The low levels of an electron and 7 charges in a centred squashed octahedron

Centre 1 (charge 4) is at (0,0,0); centres 2–5 (charge −0.1) are at height z = 0, 4 from the z axis, at azimuths 0°, 90°, 180° and 270°; centre 6 (charge −0.1) is at (0,0,3.2); centre 7 (charge −0.1) is at (0,0,−3.2). They are held fixed. An electron in ℝ³, at distances r₁, …, r₇ from them, has H = −½Δ − 4/r₁ + 0.1/r₂ + … + 0.1/r₇ in atomic units. Which levels lie below −0.5, and in what order?

Bounds are rounded outwards (lower ones down, upper ones up). Gaps come from the printed bounds.

The point group D₄h makes the sites within {2–5} and {6,7} equivalent. Its 10 symmetry sectors are named here by a function that belongs to each, about the centroid, (s) being the invariant one and φ the azimuth; (x,y) and (xz) are 2-fold. The second level of (s) is called 2(s). One s orbital on each of the 7 sites spans 3×(s), (x,y), (z) and (x²−y²), and the 21 p orbitals span 2×(s), 4×(x,y), 3×(z), (xy), 2×(xz), (x²−y²), (z(x²−y²)) and (sin 4φ).

Charge 4 alone has shells at −8, −2 and −8/9, and the others add 0.163 at its site. First-order perturbation theory within each shell is uncertified, and its states, described in brackets, needn't resemble the true ones. Matched to each sector's levels by rank, it puts 1(s) (1s) near −7.838, 1(x,y) (2p) near −1.839, 2(s) (2s) near −1.838, 1(z) (2p) near −1.835, 3(s) (mostly 3s) near −0.7386, 1(xy) (3d) near −0.7372, 2(x,y) (3p) near −0.7368, 1(xz) (3d) near −0.7346, 2(z) (3p) near −0.7320, 1(x²−y²) (3d) near −0.7269 and 4(s) (mostly 3d) near −0.7178.

By Birman–Schwinger, the levels below −(1)²/2 are as many as the eigenvalues above 1 of Σ ZᵢPᵢₙ/n, where Zᵢ is site i's charge and Pᵢₙ projects on its shell n of Sturmians (hydrogen orbitals with exponent 1) in the inner product of −½Δ + 0.5. Past shell N, 0 ≤ 1/n ≤ 1/(N+1). The count is largest with 1/(N+1) for the charge 4 and 0 for the negative ones, and smallest the other way round. The larger count is finite once 4/(N+1) < 1, from N = 4 on. Interval arithmetic gives these numbers of levels in each sector, and of states in all:
N | (s) | (x,y) | (z) | (xy) | (xz) | (x²−y²) | others | states | time
2 | ≥2 | ≥1 | ≥1 | ≥0 | ≥0 | ≥0 | ≥0 | ≥5 | 10 ms
3 | ≥4 | ≥2 | ≥2 | ≥1 | ≥1 | ≥1 | ≥0 | ≥14 | 20 ms
4 | 4 | 2 | 2 | 1 | 1 | 1 | 0 | 14 | 60 ms
So exactly 14 states, not counting spin, lie below −0.5.

Moving the exponent from 1 until a count changes encloses each level E.
level | N=4 (0.2 s) | N=8 (0.5 s) | N=12 (6.4 s) | functions | last gap/(−E)
1(s) | [−8.00, −7.52] | [−7.98, −7.73] | [−7.91, −7.79] | 395 | 2%
2(s) | [−1.93, −1.73] | [−1.865, −1.795] | [−1.859, −1.815] | 395 | 2%
3(s) | [−0.811, −0.690] | [−0.750, −0.718] | [−0.748, −0.727] | 395 | 3%
4(s) | [−0.798, −0.687] | [−0.735, −0.713] | [−0.7225, −0.7176] | 395 | 0.7%
1(x,y) | [−1.98, −1.75] | [−1.882, −1.822] | [−1.853, −1.833] | 616 | 1%
2(x,y) | [−0.795, −0.690] | [−0.762, −0.723] | [−0.750, −0.732] | 616 | 2%
1(z) | [−1.98, −1.75] | [−1.878, −1.818] | [−1.850, −1.829] | 341 | 1%
2(z) | [−0.789, −0.687] | [−0.757, −0.719] | [−0.746, −0.728] | 341 | 2%
1(xy) | [−0.825, −0.708] | [−0.753, −0.734] | [−0.7408, −0.7367] | 284 | 0.6%
1(xz) | [−0.828, −0.706] | [−0.750, −0.731] | [−0.7383, −0.7342] | 517 | 0.6%
1(x²−y²) | [−0.814, −0.696] | [−0.743, −0.723] | [−0.7308, −0.7264] | 326 | 0.6%
Of 47 pairs of levels in different sectors, these columns order 24, 24 and 32. N = 12 proves 1(s) < (2(s), 1(x,y), 1(z), not fully ordered) < (2(x,y), 3(s), 2(z), 1(xy), 1(xz), 1(x²−y²), not fully ordered) < 4(s).

The counts are also what Lehmann's method needs. If (H−λ)(H+0.5) is negative on the span of m independent trial functions of a sector, the top m of its counted levels lie above λ. With Ritz's upper bounds, even-tempered s, p, d and f Gaussians of that symmetry give
1(s) in [−7.83782, −7.83748], 2(s) in [−1.83788, −1.83757], 3(s) in [−0.74044, −0.73979] and 4(s) in [−0.71929, −0.71882] (180 functions, 31 s);
1(x,y) in [−1.83875, −1.83861] and 2(x,y) in [−0.73809, −0.73770] (162 functions, 73 s);
1(z) in [−1.83550, −1.83535] and 2(z) in [−0.73397, −0.73361] (113 functions, 26 s);
1(xy) in [−0.73818, −0.73755] (54 functions, 15 s);
1(xz) in [−0.73561, −0.73501] (86 functions, 49 s);
1(x²−y²) in [−0.72783, −0.72734] (97 functions, 18 s).
Taking the better of each pair of bounds, 1(s) < 1(x,y) < 2(s) < 1(z) < 3(s) < (1(xy), 2(x,y), overlapping) < 1(xz) < 2(z) < 1(x²−y²) < 4(s).

The first excitation, to 1(x,y), costs between 5.99 and 6.00. Among the pairs of levels in different sectors that the first-order estimate orders, these bounds confirm 46 and reverse none.

With all lengths times 1.5, N = 12 gives 1(s) in [−7.99, −7.81], 1(x,y) in [−1.921, −1.880], 2(s) in [−1.910, −1.862], 1(z) in [−1.920, −1.878], 3(s) in [−0.790, −0.775], 2(x,y) in [−0.799, −0.772], 1(xy) in [−0.793, −0.780], 1(xz) in [−0.791, −0.778], 2(z) in [−0.795, −0.767], 1(x²−y²) in [−0.791, −0.778] and 4(s) in [−0.784, −0.764]. These enclosures don't show that any pair changes order.